NH₃⁹⁺ as an irregular planar cluster: a lower bound from the local energy, built term by term

An electron moves around these fixed nuclei, with positions (x, y, z) in bohr:
  1: charge 7 at (0, 0, 0)
  2: charge 1 at (0.38, 0.16, 0)
  3: charge 1 at (0.34, 0.49, 0)
  4: charge 1 at (0.67, −0.01, 0)
E is the ground-state energy. In atomic units, without the constant repulsion between the nuclei, H = −∇²/2 + V, where V is the sum over the nuclei of −(charge)/(distance from the nucleus). Write Δ for ∇².
A variational calculation with many Gaussians gives E ≈ −30.164 (computed). The task is to prove a lower bound without a basis set.

Terms that are alike share a coefficient, and are written as sums:
  Σ is over all the nuclei
  Σ_A is over nucleus 1
  Σ_B is over nucleus 2
  Σ_C is over nucleus 3
  Σ_D is over nucleus 4
  Σ_K is over the pair (2, 3), 0.33 apart
  Σ_L is over the pair (2, 4), 0.34 apart
  Σ_M is over the pair (1, 2), 0.41 apart
  Σ_N is over the pair (1, 3), 0.60 apart
  Σ_T is over the triple (1, 2, 3)
Inside a sum, a, b and d are the electron's distances from the first, second and third nucleus. So |∇a| = 1 and Δa = 2/a, and c = ∇a·∇b is the cosine of the angle between the directions to the two nuclei. Also r² = x² + y² + z².

The local energy of φ = exp(−S) is
  W = Hφ/φ = V + ΔS/2 − |∇S|²/2.
For any state ψ, integration by parts gives ⟨ψ|H − W|ψ⟩ = ∫|∇ψ − ψ∇φ/φ|²/2 ≥ 0, so E ≥ inf W (Barta's inequality). Here S must be finite inside the region. It may have cusps, but no kink across a surface, which would add a delta function to W. W is concave in the coefficients of S, so optimizing them is a convex problem with one constraint for each configuration, and only a few constraints are active. Adding a multiple of f to S changes W at the rate Δf/2 − ∇S·∇f. It can raise the best bound by at most its coefficient times the sum of these rates, weighted by the active constraints' Lagrange multipliers. Limits are for ε → 0⁺. Where W diverges, the constraint is that its leading coefficient is not negative, and the rates are those of that coefficient. The rates use the printed coefficients. Multipliers and optimized values are only computed. The multipliers add up to 1, apart from those where W diverges, and negligible ones are left out. “Proved” means that W ≥ the bound was verified for all configurations by interval arithmetic on boxes, with 1/r as a coordinate far away, and with each pole bounded through its coefficient. Proved bounds are rounded down, and the gaps and their percentages come from the bounds and E as printed.

Start with S = α Σ_A(a) + β Σ_B(a) + γ Σ_C(a) + δ Σ_D(a), a product of orbitals on all the nuclei. W's poles at the nuclei must not be negative, so α ≥ 7, β ≥ 1, γ ≥ 1 and δ ≥ 1. But far away all the ∇a are parallel, so |∇S|² tends to at least 100, and the best bound is only −50. S needs each cusp only near its own nucleus.

Each new term comes from a scan of simple ones, with additive constants sized from the variational calculation. Every candidate in turn is added, with all the coefficients roughly optimized, and one is picked by how close its bound comes to the computed E, with a penalty for a long formula. The other candidates shown are sampled afterwards, favouring those that gain, but leaving out any that beat it or nearly tie. Pairs of the candidates shown are tried too, though some may be skipped. A pair is kept only if it looks clearly better than those tried that include the term picked and have no tiny coefficient. The search also tries dropping a term that it added earlier, or changing any additive constant in it. These tries are reported only when they are adopted.

Round 1. About 340 candidates are tried for a term ηf, including these:
  f = Σ_N(ab/(a + b)), Δf = Σ_N(2a/(b(a + b)) + 2b/(a(a + b)) + 2c/(a + b) − 2a(2 + c)/(a + b)² − 2b(2 + c)/(a + b)² + 4ab(1 + c)/(a + b)³).
  f = ln(10 Σ_A(exp(−4a)) + Σ_B(exp(−4a)) + Σ_C(exp(−4a)) + Σ_D(exp(−4a))).
  f = ln(2 Σ_A(exp(−8a)) + Σ_B(exp(−8a)) + Σ_C(exp(−8a)) + Σ_D(exp(−8a))).
  f = Σ_M(a/(0.2 + b)), Δf = Σ_M(2/(a(0.2 + b)) − 2a/(b(0.2 + b)²) − 2c/(0.2 + b)² + 2a/(0.2 + b)³).
  f = Σ_L(a/(a + b)), Δf = Σ_L(2/(a(a + b)) − 2(2 + c)/(a + b)² − 2a/(b(a + b)²) + 4a(1 + c)/(a + b)³).
With all the coefficients optimized again:
  f | best η | bound
  Σ_N(ab/(a + b)) | 1.9 | −40.3
  ln(10 Σ_A(exp(−4a)) + Σ_B(exp(−4a)) + Σ_C(exp(−4a)) + Σ_D(exp(−4a))) | −0.83 | −30.5
  ln(2 Σ_A(exp(−8a)) + Σ_B(exp(−8a)) + Σ_C(exp(−8a)) + Σ_D(exp(−8a))) | −0.23 | −31.1
  Σ_M(a/(0.2 + b)) | −0.42 | −36.1
  Σ_L(a/(a + b)) | no gain (meaning under about 1% of what is left to gain)
Keep ln(10 Σ_A(exp(−4a)) + Σ_B(exp(−4a)) + Σ_C(exp(−4a)) + Σ_D(exp(−4a))), so that S = α Σ_A(a) + β Σ_B(a) + γ Σ_C(a) + δ Σ_D(a) + η ln(10 Σ_A(exp(−4a)) + Σ_B(exp(−4a)) + Σ_C(exp(−4a)) + Σ_D(exp(−4a))).
With η = −0.83, δ = 0.03, γ = 0.04, β = 0.09 and α = 3.84, E ≥ −30.56 is proved, which leaves a gap of 0.40 to the computed E.
At the optimum, the active constraints are:
  (1) (0.14, 0.07, 0.2), 0.25 from nucleus 1: multiplier 0.66
  (2) (−0.071, −0.034, 0), 0.079 from nucleus 1: multiplier 0.34

Round 2. About 340 candidates are tried for a term ζf, including these:
  f = x²/(0.01 + r²)², Δf = 2/(0.01 + r²)² − 28x²/(0.01 + r²)³ + 24r²x²/(0.01 + r²)⁴.
  f = Σ_T(ln(a + b + d)).
  f = Σ_M(a/(0.5 + b)), Δf = Σ_M(2/(a(0.5 + b)) − 2a/(b(0.5 + b)²) − 2c/(0.5 + b)² + 2a/(0.5 + b)³).
  f = Σ_N(1/(a² + b²)), Δf = Σ_N(−12/(a² + b²)² + 8a²/(a² + b²)³ + 8b²/(a² + b²)³ + 16abc/(a² + b²)³).
  f = Σ_M(1/(a + b)), Δf = Σ_M(−2/(a(a + b)²) − 2/(b(a + b)²) + 4(1 + c)/(a + b)³).
  f = ln(Σ(exp(−4a))), for which, with m for the sum, ∇m = Σ((−4 exp(−4a))∇a), Δm = Σ((16 − 8/a) exp(−4a)) and Δf = Δm/m − |∇m|²/m².
With all the coefficients optimized again:
  f | rates at (1), (2) | weighted sum | best ζ | bound
  x²/(0.01 + r²)² | 160, −8200 | −2700 | −0.000018 | −30.53
  Σ_T(ln(a + b + d)) | 0.26, −6.8 | −2.1 | −0.065 | −30.44
  Σ_M(a/(0.5 + b)) | −3.9, 4.9 | −0.91 | −0.25 | −30.36
  Σ_N(1/(a² + b²)) | 4.7, 43 | 18 | 0.0014 | −30.53
  Σ_M(1/(a + b)) | 11, 21 | 14 | 0.012 | −30.40
  ln(Σ(exp(−4a))) | 3.3, −10 | −1.2 | −0.032 | −30.52
Keep Σ_M(a/(0.5 + b)), so that S = α Σ_A(a) + β Σ_B(a) + γ Σ_C(a) + δ Σ_D(a) + η ln(10 Σ_A(exp(−4a)) + Σ_B(exp(−4a)) + Σ_C(exp(−4a)) + Σ_D(exp(−4a))) + ζ Σ_M(a/(0.5 + b)).
With ζ = −0.25, η = −0.75, δ = 0.08, γ = 0.07, β = 0.003 and α = 4.394, E ≥ −30.365 is proved, which leaves a gap of 0.20.
At the optimum, the active constraints are:
  (1) (0.078, 0.046, 0.153), 0.18 from nucleus 1: multiplier 0.64
  (2) (−0.07, −0.04, 0), 0.081 from nucleus 1: multiplier 0.26
  (3) (0.74, 0.48, 0), 0.40 from nucleus 3: multiplier 0.1

Round 3. About 330 candidates are tried for a term κf, including these:
  f = ln(Σ(a)), for which, with m for the sum, ∇m = Σ((1)∇a), Δm = Σ(2/a) and Δf = Δm/m − |∇m|²/m².
  f = Σ_D(1/(0.03 + a²)), Δf = Σ_D(8a²/(0.03 + a²)³ − 6/(0.03 + a²)²).
  f = x²y²/(0.1 + r²)³, Δf = 2x²/(0.1 + r²)³ + 2y²/(0.1 + r²)³ − 66x²y²/(0.1 + r²)⁴ + 48r²x²y²/(0.1 + r²)⁵.
  f = ln(Σ(1/(1 + a))), for which, with m for the sum, ∇m = Σ((−1/(1 + a)²)∇a), Δm = Σ(2/(1 + a)³ − 2/(a(1 + a)²)) and Δf = Δm/m − |∇m|²/m².
With all the coefficients optimized again:
  f | rates at (1), (2), (3) | weighted sum | best κ | bound
  ln(Σ(a)) | 2.9, −7.1, −8.8 | −0.87 | −0.11 | −30.291
  Σ_D(1/(0.03 + a²)) | −2.4, 31, 70 | 14 | 0.0030 | −30.330
  x²y²/(0.1 + r²)³ | 2.0, 1.3, 0.61 | 1.7 | 0.0031 | −30.356
  ln(Σ(1/(1 + a))) | −0.59, 0.86, 2.9 | 0.14 | 0.27 | −30.333
Keep ln(Σ(a)), so that S = α Σ_A(a) + β Σ_B(a) + γ Σ_C(a) + δ Σ_D(a) + η ln(10 Σ_A(exp(−4a)) + Σ_B(exp(−4a)) + Σ_C(exp(−4a)) + Σ_D(exp(−4a))) + ζ Σ_M(a/(0.5 + b)) + κ ln(Σ(a)).
With κ = −0.1, ζ = −0.18, η = −0.77, δ = 0.03, γ = 0.056, β = 0.22 and α = 4.287, E ≥ −30.296 is proved, which leaves a gap of 0.13.
At the optimum, the active constraints are:
  (1) (−0.07, −0.05, 0), 0.086 from nucleus 1: multiplier 0.339
  (2) (0.08, 0.15, 0), 0.17 from nucleus 1: multiplier 0.33
  (3) (0.18, −0.17, 0), 0.25 from nucleus 1: multiplier 0.24
  (4) (0.89, 0.65, 0), 0.57 from nucleus 3: multiplier 0.09
  (5) (0.14, 0.04, 0.49), 0.51 from nucleus 1: multiplier 0.001

Round 4. About 330 candidates are tried for a term νf, including these:
  f = ln(0.7 Σ_A(exp(−15a)) + Σ_B(exp(−15a)) + Σ_C(exp(−15a)) + Σ_D(exp(−15a))).
  f = Σ_M(a/(a + b)), Δf = Σ_M(2/(a(a + b)) − 2(2 + c)/(a + b)² − 2a/(b(a + b)²) + 4a(1 + c)/(a + b)³).
  f = ln(2 Σ_A(exp(−8a)) + Σ_B(exp(−8a)) + Σ_C(exp(−8a)) + Σ_D(exp(−8a))).
  f = Σ_N(ln(a + b)), Δf = Σ_N(2/(a(a + b)) + 2/(b(a + b)) − 2(1 + c)/(a + b)²).
  f = Σ_N(1/(a² + b²)).
  f = ln(Σ_A(exp(−4a)) + Σ_B(exp(−4a)) + 30 Σ_C(exp(−4a)) + Σ_D(exp(−4a))).
With all the coefficients optimized again:
  f | rates at (1), (2), (3), (4), (5) | weighted sum | best ν | bound
  ln(0.7 Σ_A(exp(−15a)) + Σ_B(exp(−15a)) + Σ_C(exp(−15a)) + Σ_D(exp(−15a))) | −64, 43, 60, 89, 85 | 15 | 0.0040 | −30.254
  Σ_M(a/(a + b)) | 3.5, −6.3, −3.8, 0.72, −0.98 | −1.7 | −0.0070 | −30.284
  ln(2 Σ_A(exp(−8a)) + Σ_B(exp(−8a)) + Σ_C(exp(−8a)) + Σ_D(exp(−8a))) | −33, 9.9, 26, 46, 42 | 2.5 | 0.035 | −30.234
  Σ_N(ln(a + b)) | −4.87, 13.5, −7.34, −7.61, −7.75 | 0.35 | no gain
  Σ_N(1/(a² + b²)) | 44, −180, 29, 11, 24 | −37 | −0.00056 | −30.281
  ln(Σ_A(exp(−4a)) + Σ_B(exp(−4a)) + 30 Σ_C(exp(−4a)) + Σ_D(exp(−4a))) | 12, −28, 8.8, 21, 13 | −1.2 | −0.018 | −30.281
Keep ln(2 Σ_A(exp(−8a)) + Σ_B(exp(−8a)) + Σ_C(exp(−8a)) + Σ_D(exp(−8a))), so that S = α Σ_A(a) + β Σ_B(a) + γ Σ_C(a) + δ Σ_D(a) + η ln(10 Σ_A(exp(−4a)) + Σ_B(exp(−4a)) + Σ_C(exp(−4a)) + Σ_D(exp(−4a))) + ζ Σ_M(a/(0.5 + b)) + κ ln(Σ(a)) + ν ln(2 Σ_A(exp(−8a)) + Σ_B(exp(−8a)) + Σ_C(exp(−8a)) + Σ_D(exp(−8a))).
With ν = 0.035, κ = −0.14, ζ = −0.14, η = −0.95, δ = 0.014, γ = 0.047, β = 0.282 and α = 3.842, E ≥ −30.236 is proved, which leaves a gap of 0.072.
At the optimum, the active constraints are:
  (1) (−0.07, −0.06, 0), 0.092 from nucleus 1: multiplier 0.3
  (2) (0.06, 0.09, 0), 0.11 from nucleus 1: multiplier 0.28
  (3) (0.27, 0.11, 0.27), 0.30 from nucleus 2: multiplier 0.24
  (4) (0.06, −0.35, 0), 0.36 from nucleus 1: multiplier 0.18

Round 5. About 320 candidates are tried for a term τf, including these:
  f = Σ_K(b/(0.2 + a)), Δf = Σ_K(2/(b(0.2 + a)) − 2b/(a(0.2 + a)²) − 2c/(0.2 + a)² + 2b/(0.2 + a)³).
  f = z²/(0.03 + r²), Δf = 2/(0.03 + r²) − 14z²/(0.03 + r²)² + 8r²z²/(0.03 + r²)³.
  f = Σ_T(ln(a + b + d)).
  f = Σ_L(1/(0.03 + ab)), Δf = Σ_L(−2a/(b(0.03 + ab)²) − 2b/(a(0.03 + ab)²) − 2c/(0.03 + ab)² + 2a²/(0.03 + ab)³ + 2b²/(0.03 + ab)³ + 4abc/(0.03 + ab)³).
  f = Σ_M(ab/(0.05 + a + b)), Δf = Σ_M(2a/(b(0.05 + a + b)) + 2b/(a(0.05 + a + b)) + 2c/(0.05 + a + b) − 2a(2 + c)/(0.05 + a + b)² − 2b(2 + c)/(0.05 + a + b)² + 4ab(1 + c)/(0.05 + a + b)³).
  f = Σ_K(1/(0.01 + ab)), Δf = Σ_K(−2a/(b(0.01 + ab)²) − 2b/(a(0.01 + ab)²) − 2c/(0.01 + ab)² + 2a²/(0.01 + ab)³ + 2b²/(0.01 + ab)³ + 4abc/(0.01 + ab)³).
  f = Σ_K((a − b)²/(a + b)²), Δf = Σ_K(4(a − b)/(a(a + b)²) − 4(a − b)/(b(a + b)²) + 4(1 − c)/(a + b)² − 4(a − b)²/(a(a + b)³) − 4(a − b)²/(b(a + b)³) + 12(1 + c)(a − b)²/(a + b)⁴).
With all the coefficients optimized again:
  f | rates at (1), (2), (3), (4) | weighted sum | best τ | bound
  Σ_K(b/(0.2 + a)) | −0.78, 3.6, 2.2, −1.1 | 1.1 | 0.0071 | −30.228
  z²/(0.03 + r²) | 26, 24, −5.9, 6.4 | 14 | 0.0010 | −30.221
  Σ_T(ln(a + b + d)) | −8.3, 20, −4.0, −8.7 | 0.58 | 0.0080 | −30.231
  Σ_L(1/(0.03 + ab)) | 55, −61, 48, 30 | 16 | 0.00074 | −30.224
  Σ_M(ab/(0.05 + a + b)) | 1.6, 0.11, −1.1, −2.5 | −0.20 | −0.032 | −30.230
  Σ_K(1/(0.01 + ab)) | 73.5, −135, 94.9, 33.3 | 13 | 0.000080 | −30.233
  Σ_K((a − b)²/(a + b)²) | 0.64, 0.33, 2.0, 0.30 | 0.82 | 0.015 | −30.223
Keep z²/(0.03 + r²), so that S = α Σ_A(a) + β Σ_B(a) + γ Σ_C(a) + δ Σ_D(a) + η ln(10 Σ_A(exp(−4a)) + Σ_B(exp(−4a)) + Σ_C(exp(−4a)) + Σ_D(exp(−4a))) + ζ Σ_M(a/(0.5 + b)) + κ ln(Σ(a)) + ν ln(2 Σ_A(exp(−8a)) + Σ_B(exp(−8a)) + Σ_C(exp(−8a)) + Σ_D(exp(−8a))) + τz²/(0.03 + r²).
With τ = 0.001, ν = 0.033, κ = −0.14, ζ = −0.141, η = −0.937, δ = 0.02, γ = 0.05, β = 0.276 and α = 3.876, E ≥ −30.223 is proved, which leaves a gap of 0.059.

In all, S = 3.876 Σ_A(a) + 0.276 Σ_B(a) + 0.05 Σ_C(a) + 0.02 Σ_D(a) − 0.937 ln(10 Σ_A(exp(−4a)) + Σ_B(exp(−4a)) + Σ_C(exp(−4a)) + Σ_D(exp(−4a))) − 0.141 Σ_M(a/(0.5 + b)) − 0.14 ln(Σ(a)) + 0.033 ln(2 Σ_A(exp(−8a)) + Σ_B(exp(−8a)) + Σ_C(exp(−8a)) + Σ_D(exp(−8a))) + 0.001z²/(0.03 + r²)
gives E ≥ −30.223. The gap is 0.20% of the binding energy, −E.